Anticommutation bounds for Ising bonds with mixed axes on a 14-site fragment of the simple cubic lattice

With Pauli matrices X, Y, Z on 14 sites, H is the sum of
−XᵢXⱼ on i–j = 1–7, 2–9, 3–10, 4–11, 5–13, 7–10, 9–10, 10–11, 10–13
−3ZᵢZⱼ on i–j = 1–3, 2–3, 3–4, 3–5, 6–7, 6–9, 7–8, 8–11, 9–12, 11–14, 12–13, 13–14
Bound its lowest eigenvalue E₀.

Bounds, including those on the stars' eigenvalues, are rounded outwards (lower ones down, upper ones up). Percentages come from the printed bounds.

The 21 terms alone give E₀ ≥ −9×1 − 12×3 = −45. If strings P anticommute in pairs, (Σ cP)² = Σ c². Split H into such groups, and add up their minima:
  −X₁X₇ − 3Z₇Z₈ ≥ −√10
  −X₂X₉ − 3Z₆Z₉ ≥ −√10
  −X₃X₁₀ − 3Z₂Z₃ ≥ −√10
  −X₄X₁₁ − 3Z₈Z₁₁ ≥ −√10
  −X₅X₁₃ − 3Z₃Z₅ ≥ −√10
  −X₇X₁₀ − 3Z₆Z₇ ≥ −√10
  −X₉X₁₀ − 3Z₉Z₁₂ ≥ −√10
  −X₁₀X₁₁ − 3Z₁₁Z₁₄ ≥ −√10
  −X₁₀X₁₃ − 3Z₁₃Z₁₄ ≥ −√10
  −3Z₁Z₃ ≥ −3
  −3Z₃Z₄ ≥ −3
  −3Z₁₂Z₁₃ ≥ −3
So E₀ ≥ −9×√10 − 3×3 ≥ −37.461.

Halving some terms between two groups does better:
  −X₁X₇ − 3Z₇Z₈ ≥ −√10
  −0.5X₂X₉ − 3Z₂Z₃ ≥ −√9.25
  −0.5X₂X₉ − 3Z₆Z₉ ≥ −√9.25
  −0.5X₃X₁₀ − 3Z₁Z₃ ≥ −√9.25
  −0.5X₃X₁₀ − 3Z₃Z₅ ≥ −√9.25
  −X₄X₁₁ − 3Z₃Z₄ ≥ −√10
  −X₅X₁₃ − 3Z₁₃Z₁₄ ≥ −√10
  −X₇X₁₀ − 3Z₆Z₇ ≥ −√10
  −X₉X₁₀ − 3Z₉Z₁₂ ≥ −√10
  −0.5X₁₀X₁₁ − 3Z₈Z₁₁ ≥ −√9.25
  −0.5X₁₀X₁₁ − 3Z₁₁Z₁₄ ≥ −√9.25
  −X₁₀X₁₃ − 3Z₁₂Z₁₃ ≥ −√10
So E₀ ≥ −6×√10 − 6×√9.25 ≥ −37.222.

Or split H into stars, each with half of each of one site's bonds. Their lowest eigenvalues are at least −1.582 for {1,2,4,5}, −6.021 for {3}, −3 for {6,8,12,14}, −3.163 for {7,9,11,13} and −2.5 for {10}, so E₀ ≥ −39.501.

From above, take a stabilizer state with Z₁Z₃ = Z₂Z₃ = Z₃Z₄ = Z₃Z₅ = Z₆Z₇ = Z₆Z₉ = Z₇Z₈ = Z₈Z₁₁ = Z₉Z₁₂ = Z₁₁Z₁₄ = Z₁₂Z₁₃ = +1. Then Z₁₃Z₁₄ = Z₆Z₇·Z₆Z₉·Z₇Z₈·Z₈Z₁₁·Z₉Z₁₂·Z₁₁Z₁₄·Z₁₂Z₁₃ = +1. The other 9 terms average 0, as each anticommutes with one of these (X₁X₇ with Z₁Z₃, X₂X₉ with Z₂Z₃, X₃X₁₀ with Z₁Z₃, X₄X₁₁ with Z₃Z₄, X₅X₁₃ with Z₃Z₅, X₇X₁₀ with Z₆Z₇, X₉X₁₀ with Z₆Z₉, X₁₀X₁₁ with Z₈Z₁₁, …). So E₀ ≤ −12×3 = −36.

A Lanczos vector on 16,384 states certifies E₀ ≤ −36.60461. Relative to that upper bound, the groups are 1.7% off, the stars 7.9% and the stabilizer state 1.7%. A moment bound minimizes ⟨H⟩ requiring only ⟨O†O⟩ ≥ 0, for O in the span of 1 and:
  the 42 single Paulis (26 moments after symmetry): no gain over −45
  the 21 terms, knowing only which anticommute (Lovász): E₀ ≥ −37.108, 1.4% off
  the terms, with their true products (38 moments): E₀ ≥ −37.108, 1.4% off
  + all strings on a site or bond (121 moments, 0.1 s): E₀ ≥ −36.650, 0.12% off
  + products of touching terms (264 moments, 0.4 s): E₀ ≥ −36.6054, 0.0022% off
  + products of any two terms (788 moments, 5 s): E₀ ≥ −36.6047, <0.001% off

Uncertified means of each type of term:
term | Lovász | last relaxation | a ground state
XX | 0.243 | 0.136 | 0.136
ZZ | 0.970 | 0.983 | 0.983